Extinction rate of a population with double branching and pair annihilation

Each site of an infinite chain is empty (0) or holds a particle (1). Strings of adjacent sites change as follows:
1 → 0 at rate 1
010 → 111 at rate 2
11 → 00 at rate 1.5
Bound the gap α above the empty state: the supremum of the rates at which the mean particle number decays exponentially from every finite start.

Bounds are rounded outwards (lower ones down, upper ones up). The percentage width comes from the printed bounds.

Let [w] count the occurrences of a pattern w, with * for any site, and let a prime denote the expected rate of change. Empty sites can be eliminated, as in [10] = [1] − [11]. Then
[1]′ = 3[1] − 11[11] + 4[111]
[11]′ = 4[1] − 11.5[11] + 4[1*1] − 3[111] − 2[1*11] − 2[11*1] + 4[1111]
[111]′ = 2[1] − 4[11] + 4[1*1] − 8[111] − 3[1111] − 4[11*11] + 4[11111]

Lower bounds. These equations need not close. It is enough to find a combination F, at least a multiple of the particle number, with F′ ≤ −γF in every finite configuration; then α ≥ γ.
- F = [1] has F′ = 3[1] − 11[11] + 4[111]. On the configurations 1, 11, 101, 111, 1001, 1011, 1101, 1111, −F′/F is −3.00, 2.50, −3.00, 3.00, −3.00, 0.67, 0.67, 3.25. In general −F′ + 3F = 7[11] + 4[011] ≥ 0, which does not show decay.
- F = 50[1] − 32[11] = 18[1] + 32[01] has F′ = 22[1] − 182[11] − 128[1*1] + 296[111] + 64[1*11] + 64[11*1] − 128[1111]. On the configurations 1, 11, 101, 111, 1001, 1011, 1101, 1111, −F′/F is −0.44, 2.03, 0.84, 1.51, −0.44, 1.53, 1.53, 1.17. In general −F′ + 0.45F = 0.1[1] + 0.4[01] + 104[011] + 64[101] + 64[0011] + 64[0101] ≥ 0, which does not show decay.
- F = 50[1] − 59[11] + 30[111] = 20.5[1] + 29.5[010] + 0.5[111] has F′ = −26[1] + 8.5[11] − 116[1*1] + 137[111] + 118[1*11] + 118[11*1] − 326[1111] − 120[11*11] + 120[11111]. On the configurations 1, 11, 101, 111, 1001, 1011, 1101, 1111, −F′/F is 0.52, 1.06, 1.68, 0.65, 0.52, 0.74, 0.74, 1.52. In general −F′ − 0.52F = 1.88[11] + 2[0011] + 16.3[0110] + 2[1100] + 73.7[1111] + 116[01010] + 4[11011] ≥ 0, so α ≥ 0.52.

Upper bounds. Ending the process once its particles span more than 3 sites only speeds the decay. The shapes 1, 11, 101, 111 then have the generator G = [[−3,0,0,2], [2,−3.5,0,0], [2,0,−6,0], [3,2,1,−6]]. The vector f = (10, 8, 4, 10) has −Gf = (10, 8, 4, 10) ≤ 1.00f, so α ≤ 1.00. Widths 2, 4, 6, 9, 12 with f optimized give 3.00, 0.850, 0.791, 0.7726, 0.77068 (the last in 4 s).

An F with F′ ≥ −γF likewise gives α ≤ γ. Linear programs over the patterns up to each length, verified in integers, give:
length | α ≥ | α ≤ | seconds
1 | fails (≈ −3.0) | 4.00 | 0.2
2 | fails (≈ −0.44) | 2.05 | 0.2
3 | 0.563 | 1.60 | 0.2
4 | 0.662 | 1.16 | 0.2
5 | 0.758 | 0.939 | 0.3
6 | 0.7667 | 0.842 | 0.6
8 | 0.77021 | 0.784 | 12

So 0.77021 ≤ α ≤ 0.77068, a width of 0.061% of the upper bound. Of the lengths tried, 3 is the first to prove exponential extinction.